Casimir bounds for a Heisenberg magnet on a graph of six sites and eight bonds

Site i has spin sᵢ and spin vector Sᵢ (ħ = 1). Enclose the lowest eigenvalue E₀ of
  (a) H = 3S₁·S₂ + 3S₁·S₃ + S₁·S₄ + S₂·S₅ + S₃·S₅ + S₄·S₅ + S₄·S₆ + S₅·S₆, with all spins 3/2
  (b) H = S₁·S₂ + S₁·S₃ + S₁·S₄ + S₂·S₅ + S₃·S₅ + 2S₄·S₅ + S₄·S₆ + S₅·S₆, with all spins 1
  (c) H = S₁·S₂ + S₁·S₃ + S₁·S₄ + S₂·S₅ + S₃·S₅ + S₄·S₅ + S₄·S₆ + S₅·S₆, with spin 5/2 on sites 1, 4 and 5; 1/2 on sites 2, 3 and 6

Bounds are rounded outwards (lower ones down, upper ones up). Percentages come from the rounded numbers as printed.

(a) Giving each term its own lowest eigenvalue, E₀ ≥ −45. Larger blocks can do better, and the addition of angular momenta solves some of them.

If the spins of two groups of sites add up to p ≥ q, the scalar product of their spin vectors is at least −q(p + 1). Allowing stars (a site with some of its neighbours), write H as the sum of the left sides in
  S₄·S₆ ≥ −(3/2)·(5/2) = −15/4
  2S₁·(S₂ + S₃) ≥ −2·(3/2)·4 = −12
  S₁·(S₂ + S₃ + S₄) ≥ −(3/2)·(11/2) = −33/4
  S₅·(S₂ + S₃ + S₄ + S₆) ≥ −(3/2)·7 = −21/2
The shared terms add up: 2 + 1 = 3 for S₁·S₂, S₁·S₃. So E₀ ≥ −69/2 = −34.5.

Over all pairs of a group with total spin S, Σ Sᵢ·Sⱼ = [S(S+1) − Σ sᵢ(sᵢ+1)]/2. Allowing fully connected groups, write H as the sum of the left sides in
  2S₁·(S₂ + S₃) ≥ −12
  S₁·(S₂ + S₃ + S₄) ≥ −33/4
  S₅·(S₂ + S₃) ≥ −(3/2)·4 = −6
  S₄·S₅ + S₄·S₆ + S₅·S₆ ≥ (3/4 − 3·(15/4))/2 = −21/4
Here 2 + 1 = 3 for S₁·S₂, S₁·S₃. So E₀ ≥ −63/2 = −31.5. Allowing bipartite blocks (two groups with every bond between them) gains nothing.

For an upper bound, take the state with
  S₂ + S₃ + S₄ (spin 9/2) and S₁ + S₅ + S₆ (spin 9/2) coupled to spin 0, with scalar product −99/4
In a group of sites at its largest spin p, Sᵢ acts as sᵢ/p times the group's spin, and an inner bond gives sᵢsⱼ. This gives ⟨H⟩ = 3·(−11/4) + 3·(−11/4) − 11/4 − 11/4 − 11/4 − 11/4 − 11/4 + 9/4 = −28.

Hence −31.5 ≤ E₀ ≤ −28, a gap of 13% of the trial energy's depth below the spectrum's mean (at 0). Numerically (uncertified) E₀ ≈ −29.3063, so the lower bound has 63% of the slack.

(b) Term by term, E₀ ≥ −18.

Allowing stars, write H as the sum of the left sides in
  S₁·(S₂ + S₃ + S₄) ≥ −1·4 = −4
  S₄·(S₅ + S₆) ≥ −1·3 = −3
  S₅·(S₂ + S₃ + S₄ + S₆) ≥ −1·5 = −5
Here 1 + 1 = 2 for S₄·S₅. So E₀ ≥ −12.

Allowing fully connected groups, write H as the sum of the left sides in
  S₁·(S₂ + S₃ + S₄) ≥ −4
  S₅·(S₂ + S₃ + S₄) ≥ −4
  S₄·S₅ + S₄·S₆ + S₅·S₆ ≥ (0 − 3·2)/2 = −3
Here 1 + 1 = 2 for S₄·S₅. So E₀ ≥ −11. Allowing bipartite blocks gains nothing.

For an upper bound, take the state with
  S₂ + S₃ + S₄ (spin 3) and S₁ + S₅ + S₆ (spin 3) coupled to spin 0, with scalar product −12
This gives ⟨H⟩ = −4/3 − 4/3 − 4/3 − 4/3 − 4/3 + 2·(−4/3) − 4/3 + 1 = −29/3 ≤ −9.6666.

Hence −11 ≤ E₀ ≤ −9.6666, a gap of 14% of the trial energy's depth below the spectrum's mean (at 0). Numerically E₀ ≈ −9.8466, so the lower bound has 87% of the slack.

(c) Term by term, E₀ ≥ −28.

Allowing stars, write H as the sum of the left sides in
  S₅·S₆ ≥ −(1/2)·(7/2) = −7/4
  S₂·(S₁ + S₅) ≥ −(1/2)·6 = −3
  S₃·(S₁ + S₅) ≥ −3
  S₄·(S₁ + S₅ + S₆) ≥ −(5/2)·(13/2) = −65/4
So E₀ ≥ −24.

Allowing fully connected groups, write H as the sum of the left sides in
  S₁·(S₂ + S₃ + S₄) ≥ −(5/2)·(9/2) = −45/4
  S₅·(S₂ + S₃) ≥ −1·(7/2) = −7/2
  S₄·S₅ + S₄·S₆ + S₅·S₆ ≥ (3/4 − 2·(35/4) − 3/4)/2 = −35/4
So E₀ ≥ −47/2 = −23.5. Allowing bipartite blocks gains nothing.

For an upper bound, take the state with
  S₁ + S₅ (spin 5) and S₂ + S₃ + S₄ + S₆ (spin 4) coupled to spin 1 up, with scalar product −24 and ⟨S₁ᶻ⟩ = ⟨S₅ᶻ⟩ = 3/2, ⟨S₂ᶻ⟩ = ⟨S₃ᶻ⟩ = ⟨S₆ᶻ⟩ = −1/4, ⟨S₄ᶻ⟩ = −5/4
The moments follow from a rule: if spins p and q are coupled to total spin S with Sᶻ = S, the first has the mean z component [S(S+1) + p(p+1) − q(q+1)]/(2S + 2). This gives ⟨H⟩ = −3/2 − 3/2 − 15/2 − 3/2 − 3/2 − 15/2 + 5/4 − 3/2 = −85/4 = −21.25.

Hence −23.5 ≤ E₀ ≤ −21.25, a gap of 11% of the trial energy's depth below the spectrum's mean (at 0). Numerically E₀ ≈ −21.4337, so the lower bound has 92% of the slack.